H at the tip of a cone, m = 1: a lower bound from the local energy, built term by term

An electron moves at distance r from a nucleus of charge 1 fixed at the origin. A hard wall confines it to z ≥ −0.9r. E is the lowest level with angular momentum 1 about the z axis. In atomic units
  H = −∇²/2 + V, with V = −1/r.
A large variational calculation gives E ≈ −0.114714 (computed), and the continuum for this symmetry starts at 0. The task is to prove a lower bound without a basis set.

The configurations are |z| ≤ r with z ≥ −0.9r. The lowest state is unique and has no nodes beyond those that its symmetry forces, so it is χ times a function of r and z, where χ = x + iy. As ∇²χ = 0, ∇²(χf) = χΔf, where Δf = ∇²f + 2∇χ·∇f/χ. Then
  |∇r|² = 1, |∇z|² = 1, ∇r·∇z = z/r, Δr = 4/r, Δz = 0.

The local energy of φ = χ exp(−S) is
  W = Hφ/φ = V + ΔS/2 − |∇S|²/2.
For any state ψ of this form, integration by parts gives ⟨ψ|H − W|ψ⟩ = ∫|∇ψ − ψ∇φ/φ|²/2 ≥ 0, so E ≥ inf W (Barta's inequality). Here S must be finite inside the region. It may have cusps, but no kink across a surface, which would add a delta function to W. W is concave in the coefficients of S, so optimizing them is a convex problem with one constraint for each configuration, and only a few constraints are active. Adding a multiple of f to S changes W at the rate Δf/2 − ∇S·∇f. It can raise the best bound by at most its coefficient times the sum of these rates, weighted by the active constraints' Lagrange multipliers. Limits are for ε → 0⁺. Where W diverges, the constraint is that its leading coefficient is not negative, and the rates are those of that coefficient. The rates use the printed coefficients. Multipliers and optimized values are only computed. The multipliers add up to 1, apart from those where W diverges, and negligible ones are left out. “Proved” means that W ≥ the bound, with its denominators cleared, was verified rigorously for all configurations by Bernstein subdivision. Proved bounds are rounded down, and the gaps and their percentages come from the bounds and E as printed.

Start with S = αr + β ln(r) + γ ln(0.9r + z), for which
  W = 3β/(2r²) + (2α − 1)/r + 9γ/(5r(0.9r + z)) − (100γ² + 181γ)/(200(0.9r + z)²) − 9γz/(10r(0.9r + z)²) − (β/r + α + 0.9γ/(0.9r + z))²/2 − γz(β/r + α + 0.9γ/(0.9r + z))/(r(0.9r + z)).
With γ = 0, β = 0 and α = 0.5, E ≥ −0.125 is proved, which leaves a gap of 0.010 to the computed E.
W is then constant, so every configuration is active.

Each new term comes from a scan of simple ones, with constants sized from the variational wave function. Every candidate in turn is added, with all the coefficients roughly optimized, and one is picked by how much of the gap it closes, with a penalty for a long Δf. The other candidates shown are sampled afterwards, favouring those that gain, but leaving out any that beat it or nearly tie. Pairs of the candidates shown are tried too, though some may be skipped. A pair is kept only if it looks clearly better than those tried that include the term picked and have no tiny coefficient. The search also tries dropping a term that it added earlier, or changing any constant in it. These tries are reported only when they are adopted.

Round 1. About 50 candidates are tried for a term δf, including these:
  f = ln(2r + z), Δf = 8/(r(2r + z)) − 5/(2r + z)² − 4z/(r(2r + z)²).
  f = ln(r + z), Δf = 2/(r(r + z)).
  f = z²/(20 + r), Δf = 2/(20 + r) − 8z²/(r(20 + r)²) + 2z²/(20 + r)³.
  f = z²/r, Δf = 2/r − 6z²/r³.
  f = z²/(5 + r), Δf = 2/(5 + r) − 8z²/(r(5 + r)²) + 2z²/(5 + r)³.
With all the coefficients optimized again:
  f | best δ | bound
  ln(2r + z) | 0.15 | −0.1235
  ln(r + z) | 0.86 | −0.1151
  z²/(20 + r) | no gain (meaning under about 1% of what is left to gain)
  z²/r | no gain
  z²/(5 + r) | no gain
Keep ln(r + z), so that S = αr + β ln(r) + γ ln(0.9r + z) + δ ln(r + z).
With δ = 0.86, γ = −0.9404, β = −0.0037 and α = 0.4798, E ≥ −0.11512 is proved, which leaves a gap of 0.00041.
At the optimum, the active constraints are:
  (1) r = 3.6, z = 3.6 (along +z): multiplier 0.576
  (2) r = 5.9, z = −4.1 (at 134° to +z): multiplier 0.4
  (3) r = 20, z = −10 (at 120° to +z): multiplier 0.02
  (4) r = 2.5, z = −1.7 (at 133° to +z): multiplier 0.004
  (5) r = ε, z = ε (at the origin, along +z): ε²W → −β²/2 − βγ − βδ − γ²/2 − γδ − δ²/2 + 3β/2 + 17γ/38 + δ/2, multiplier 0.013
Constraint (1) lies on z = r, where
  W = (57β + 17γ + 19δ)/(38r²) + (2α − 1)/r − (β/r + γ/r + δ/r + α)²/2.

Round 2. About 50 candidates are tried for a term ηf, including these:
  f = ln(2r + z).
  f = ln(2 + r + z), Δf = 4/(r(2 + r + z)) − 2/(2 + r + z)² − 2z/(r(2 + r + z)²).
  f = z/r, Δf = −4z/r³.
  f = z²/(2 + r)², Δf = 2/(2 + r)² − 16z²/(r(2 + r)³) + 6z²/(2 + r)⁴.
  f = ln(20 + r + z), Δf = 4/(r(20 + r + z)) − 2/(20 + r + z)² − 2z/(r(20 + r + z)²).
With all the coefficients optimized again:
  f | rates at (1), (2), (3), (4), (5) | weighted sum | best η | bound
  ln(2r + z) | −0.062, 0.011, −0.018, 0.31, 0.92 | −0.018 | −0.024 | −0.11480
  ln(2 + r + z) | −0.062, 0.071, −0.013, 0.32, 0 | −0.0063 | no gain
  z/r | −0.15, 0.066, 0.0037, 0.35, −2 | −0.085 | −0.0056 | −0.11487
  z²/(2 + r)² | −0.13, −0.048, −0.0023, −0.11, 0 | −0.095 | −0.0021 | −0.11502
  ln(20 + r + z) | −0.0158, 0.0155, −0.00436, 0.0473, 0 | −0.0028 | no gain
Keep ln(2r + z), so that S = αr + β ln(r) + γ ln(0.9r + z) + δ ln(r + z) + η ln(2r + z).
With η = −0.024, δ = 0.914, γ = −0.9819, β = 0.00493 and α = 0.47916, E ≥ −0.114801 is proved, which leaves a gap of 0.000087.
At the optimum, the active constraints are:
  (1) r = 4, z = 0.3 (at 86° to +z): multiplier 0.87
  (2) r = 19, z = −15 (at 142° to +z): multiplier 0.12
  (3) r = 3.7, z = −2.9 (at 142° to +z): multiplier 0.007
  (4) r = 1.3, z = −1 (at 140° to +z): multiplier 0.003
  (5) r = ε, z = 0.1ε (at the origin, at 84° to +z): the coefficient of 1/ε² in W, multiplier 0.012

Round 3. About 50 candidates are tried for a term ζf, including these:
  f = z⁴/r⁴, Δf = 12z²/r⁴ − 28z⁴/r⁶.
  f = z/(5 + r)², Δf = 6z/(5 + r)⁴ − 12z/(r(5 + r)³).
  f = ln(2 + z²), Δf = 2/(2 + z²) − 4z²/(2 + z²)².
  f = z/(2 + r)², Δf = 6z/(2 + r)⁴ − 12z/(r(2 + r)³).
  f = ln(2 + r), Δf = 4/(r(2 + r)) − 1/(2 + r)².
  f = z³/r³, Δf = 6z/r³ − 18z³/r⁵.
  f = z/r.
With all the coefficients optimized again:
  f | rates at (1), (2), (3), (4), (5) | weighted sum | best ζ | bound
  z⁴/r⁴ | 0.0021, −0.014, −0.35, −2.4, 0.059 | −0.0088 | −0.00073 | −0.114791
  z/(5 + r)² | −0.000010, −0.000015, 0.012, 0.049, 0 | 0.00022 | no gain
  ln(2 + z²) | 0.44, −0.066, −0.50, −0.85, 0 | 0.37 | 0.000045 | −0.114794
  z/(2 + r)² | 0.000092, −0.00020, 0.027, 0.21, 0 | 0.00088 | no gain
  ln(2 + r) | −0.0068, −0.019, −0.00050, 0.30, 0 | −0.0073 | no gain
  z³/r³ | 0.014, 0.015, 0.36, 2.6, 0.30 | 0.028 | 0.00017 | −0.114794
  z/r | 0.0011, 0.0091, 0.23, 1.8, −0.039 | 0.0086 | 0.0033 | −0.114769
Keep z/r, so that S = αr + β ln(r) + γ ln(0.9r + z) + δ ln(r + z) + η ln(2r + z) + ζz/r.
With ζ = 0.003, η = −0.036, δ = 0.922, γ = −0.98677, β = 0.01354 and α = 0.479103, E ≥ −0.114771 is proved, which leaves a gap of 0.000057.
At the optimum, the active constraints are:
  (1) r = 4.9, z = −0.5 (at 96° to +z): multiplier 0.62
  (2) r = 3.2, z = −0.4 (at 97° to +z): multiplier 0.26
  (3) r = 8, z = −1 (at 97° to +z): multiplier 0.07
  (4) r = 4, z = −3.2 (at 143° to +z): multiplier 0.03
  (5) r = 3.6, z = 3.6 (along +z): multiplier 0.02
  (6) r = ε, z = ε (at the origin, along +z): the coefficient of 1/ε² in W, multiplier 0.013

Round 4. About 45 candidates are tried for a term κf, including these:
  f = z²/r², Δf = 2/r² − 10z²/r⁴.
  f = z³/r³.
  f = z/(100 + r²), Δf = 8r²z/(100 + r²)³ − 14z/(100 + r²)².
  f = z/(30 + r²), Δf = 8r²z/(30 + r²)³ − 14z/(30 + r²)².
With all the coefficients optimized again:
  f | rates at (1), (2), (3), (4), (5), (6) | weighted sum | best κ | bound
  z²/r² | 0.038, 0.084, 0.013, −0.33, −0.31, −4 | −0.022 | −0.0026 | −0.114741
  z³/r³ | −0.012, −0.034, −0.0054, 0.37, −0.46, −6 | −0.093 | −0.00053 | −0.114747
  z/(100 + r²) | 0.00080, 0.0013, 0.00046, 0.0079, −0.0049, 0 | 0.0010 | no gain
  z/(30 + r²) | 0.0018, 0.0040, 0.00057, 0.021, −0.016, 0 | 0.0025 | no gain
Keep z²/r², so that S = αr + β ln(r) + γ ln(0.9r + z) + δ ln(r + z) + η ln(2r + z) + ζz/r + κz²/r².
With κ = −0.0026, ζ = 0.019, η = −0.079, δ = 0.9332, γ = −0.9923, β = 0.05062 and α = 0.479044, E ≥ −0.114743 is proved, which leaves a gap of 0.000029.
At the optimum, the active constraints are:
  (1) r = 3.8, z = 1.8 (at 62° to +z): multiplier 0.48
  (2) r = 1/ε, z = 1/ε (far away, along +z): W → −α²/2, multiplier 0.19
  (3) r = 4.3, z = −1.5 (at 110° to +z): multiplier 0.17
  (4) r = 2.5, z = −0.8 (at 109° to +z): multiplier 0.13
  (5) r = 4.3, z = −3.5 (at 144° to +z): multiplier 0.02
  (6) r = 1.5, z = 0.7 (at 62° to +z): multiplier 0.01

Round 5. About 45 candidates are tried for a term νf, including these:
  f = z⁴/r⁴.
  f = z³/r³.
  f = 1/(20 + r + z), Δf = −80/(r(20 + r + z)³).
  f = z²/r.
With all the coefficients optimized again:
  f | rates at (1), (2), (3), (4), (5), (6) | weighted sum | best ν | bound
  z⁴/r⁴ | 0.047, 0, 0.025, 0.068, −0.38, 0.30 | 0.031 | 0.00027 | −0.1147345
  z³/r³ | 0.036, 0, −0.029, −0.090, 0.37, 0.24 | 0.010 | 0.0014 | −0.1147313
  1/(20 + r + z) | 0.00037, 0, −0.00037, −0.0012, −0.0020, −0.0013 | −0.000094 | no gain
  z²/r | 0.0039, −0.48, 0.036, 0.15, −1.4, 0.19 | −0.090 | no gain
Keep z³/r³, so that S = αr + β ln(r) + γ ln(0.9r + z) + δ ln(r + z) + η ln(2r + z) + ζz/r + κz²/r² + νz³/r³.
With ν = 0.0014, κ = −0.0088, ζ = 0.0473, η = −0.1435, δ = 0.9402, γ = −0.99517, β = 0.11089 and α = 0.479024, E ≥ −0.114732 is proved, which leaves a gap of 0.000018.

In all, S = 0.479024r + 0.11089 ln(r) − 0.99517 ln(0.9r + z) + 0.9402 ln(r + z) − 0.1435 ln(2r + z) + 0.0473z/r − 0.0088z²/r² + 0.0014z³/r³
gives E ≥ −0.114732. The gap is 0.17% of the first one, and 0.016% of the binding energy. Optimized, all the terms give −0.1147313, and leaving out one that was added earlier would give:
  without ln(r + z): −0.1174
  without ln(2r + z): −0.114760
  without z/r: −0.114751
  without z²/r²: −0.114747